Ground-state bootstrap of an anharmonic well in a magnetic field

A spinless particle of unit mass and charge moves in ℝ³, with ħ = 1, in a uniform field B = 2 along z. H = ½(p − A)² + V, with A = ½B(−y, x, 0) and
  V = (x² − 1)² + (y − x²/2)² + 0.5z² + x²z².
Bound the ground energy E₀ on both sides.

Bounds, including those on trial energies, are rounded outwards (lower ones down, upper ones up). Widths, growth factors and percentages come from the printed numbers, and keep two significant digits.

Expanded,
  H = 0.5p_x² + 0.5p_y² + 0.5p_z² − xp_y + yp_x + 1.25x⁴ + x²z² − x²y − 1.5x² + 1.5y² + 0.5z² + 1.
Means are averaged over the symmetries z → −z; x → −x with complex conjugation. The equations of motion are
  i[H, x] = p_x + y
  i[H, y] = p_y − x
  i[H, z] = p_z
  i[H, p_x] = p_y − 5x³ − 2xz² + 2xy + 3x
  i[H, p_y] = −p_x + x² − 3y
  i[H, p_z] = −2x²z − z
and stationarity gives
  O = x: ⟨p_x⟩ + ⟨y⟩ = 0
  O = p_y: −⟨p_x⟩ + ⟨x²⟩ − 3⟨y⟩ = 0
  O = xy: ⟨xp_y⟩ + ⟨yp_x⟩ − ⟨x²⟩ + ⟨y²⟩ = 0
  O = xp_x: ⟨p_x²⟩ + ⟨xp_y⟩ + ⟨yp_x⟩ − 5⟨x⁴⟩ − 2⟨x²z²⟩ + 2⟨x²y⟩ + 3⟨x²⟩ = 0
  O = yp_y: ⟨p_y²⟩ − ⟨xp_y⟩ − ⟨yp_x⟩ + ⟨x²y⟩ − 3⟨y²⟩ = 0
No operator lowers the ground energy, so ⟨O†[H, O]⟩ ≥ 0:
  O = x − iy: −⟨xp_y⟩ + ⟨yp_x⟩ + ⟨x²⟩ + ⟨y²⟩ + 1 ≥ 0
  O = p_x + ip_y: −⟨p_x²⟩ − ⟨p_y²⟩ + 5⟨x³p_y⟩ + 2⟨xz²p_y⟩ + ⟨x²p_x⟩ − 2⟨xyp_y⟩ − 3⟨xp_y⟩ − 3⟨yp_x⟩ + 7.5⟨x²⟩ + ⟨z²⟩ − ⟨y⟩ ≥ 0
  O = p_x − ip_y: ⟨p_x²⟩ + ⟨p_y²⟩ − 5⟨x³p_y⟩ − 2⟨xz²p_y⟩ − ⟨x²p_x⟩ + 2⟨xyp_y⟩ + 3⟨xp_y⟩ + 3⟨yp_x⟩ + 7.5⟨x²⟩ + ⟨z²⟩ − ⟨y⟩ ≥ 0
  O = p_x − ix: −⟨p_x²⟩ + ⟨xp_y⟩ − ⟨yp_x⟩ − 5⟨x⁴⟩ − 2⟨x²z²⟩ + 2⟨x²y⟩ + 10.5⟨x²⟩ + ⟨z²⟩ − ⟨y⟩ − 1 ≥ 0
  O = p_z − iz: −⟨p_z²⟩ − 2⟨x²z²⟩ + ⟨x²⟩ − ⟨z²⟩ + 1 ≥ 0
Products of x and p are Weyl-ordered.

The lowest Landau level and V ≥ 0 give E₀ ≥ 1. With mixed moments, H equals 1.7 + x²z² + Σ v†Gv, where the positive pivots of G's Gaussian elimination show that it is a sum of squares:
  v = (ip_y, p_x, y, x², ix, 1), G = [0.5, 0.376, 0.837, −0.23, −0.5, 0; 0.376, 0.5, 0.5, 0, −0.482, 0; 0.837, 0.5, 1.5, −0.5, −0.774, 0; −0.23, 0, −0.5, 1.25, 0.146, −1.03; −0.5, −0.482, −0.774, 0.146, 0.56, 0; 0, 0, 0, −1.03, 0, 1.114], pivots ≈ 0.50, 0.22, 0.022, 1.0, 0.0083, 0.053
    v†Gv = 0.5p_x² + 0.5p_y² − xp_y + yp_x + 1.25x⁴ − x²y − 1.5x² + 1.5y² − 0.205
  v = (ip_z, z), G = [0.5, 0.495; 0.495, 0.5], pivots ≈ 0.50, 0.010
    v†Gv = 0.5p_z² + 0.5z² − 0.495
So E₀ ≥ 1.7.

By themselves, squares O†O with O above weight 2 add nothing, since their leading terms can't cancel. They count in the rows that impose both ⟨O†O⟩ ≥ 0 and ⟨O†[H, O]⟩ ≥ 0. The weights are 1 for x and z and 2 for y and each momentum. The table has the least and greatest ⟨H⟩ that the constraints allow, for all O up to a weight, from exactly checked semidefinite duals. The width between them is relative to E₀ − min V ≈ 2.69.

constraints | free moments | lower | upper | width | seconds
squares only | 18 | 1.77 | none | — | 0.08
both, weight 2 | 10 | 1.77 | 3.09 | 0.49 | 0.1
both, weight 3 | 30 | 2.663 | 2.86 | 0.073 | 0.3
both, weight 4 | 65 | 2.68862 | 2.6911 | 9.2×10⁻⁴ | 2
both, weight 5 | 139 | 2.6888644 | 2.688902 | 1.4×10⁻⁵ | 23
both, weight 6 | 239 | 2.68887314 | 2.68887321 | 2.6×10⁻⁸ | 190

A trial state with 24 oscillator states a mode gives E₀ ≤ 2.68887319. With constraints left out at weight 4, each bound's distance from the opposite end of the best interval, [2.68887314, 2.68887319], grows by the factor in brackets:

restriction | lower | upper
momenta appear in no product | 2.626 (×250) | 3.00 (×140)
no product of two momenta | 2.6844 (×18) | 2.734 (×20)
no O above weight 2 mixes variables | 2.55 (×550) | 3.04 (×160)
⟨O†[H, O]⟩ ≥ 0 only to weight 3, stationarity kept | 2.663 (×100) | 2.86 (×77)
⟨O†O⟩ only to weight 3 | 2.6836 (×21) | 2.738 (×22)

With ⟨H⟩ at most the trial state's energy, the constraints bound other means, beside uncertified values.

mean of | certified at weight 4 | an optimum with squares only
L = xp_y − yp_x | [0.1143, 0.1177] | 0.76
x² + y² | [0.7530, 0.7561] | 1.52
y | [0.2124, 0.2139] | 0.51
x² − y² | [0.0966, 0.0992] | 0.53
(x² + y²)² | [1.0918, 1.0984] | not fixed

The trial states (x + iy)ᵐ exp(−(x² + y²)/4v − z²/1.52) have energies
  m = 0: 0.25/v + 1443/950 + 0.38v + 3.75v² ≤ 2.804 at v = 0.31
  m = 1: 0.5/v + 493/950 + 0.76v + 11.25v² ≤ 3.397 at v = 0.27
At B = 0, weight 4 and a trial state put the ground energy in [2.335338, 2.335434], so the diamagnetic shift is in [0.3534391, 0.3535352]. Keeping the zero-field state adds B²⟨x² + y²⟩/8 ≈ 0.4466, which is 26% above the shift's upper bound. In other fields, at weight 4:

B | E₀ | ⟨xp_y − yp_x⟩
1 | [2.43093, 2.43171] | [0.0528, 0.0539]
3 | [3.0495, 3.0581] | [0.206, 0.250]
4 | [3.465, 3.488] | [0.34, 0.55]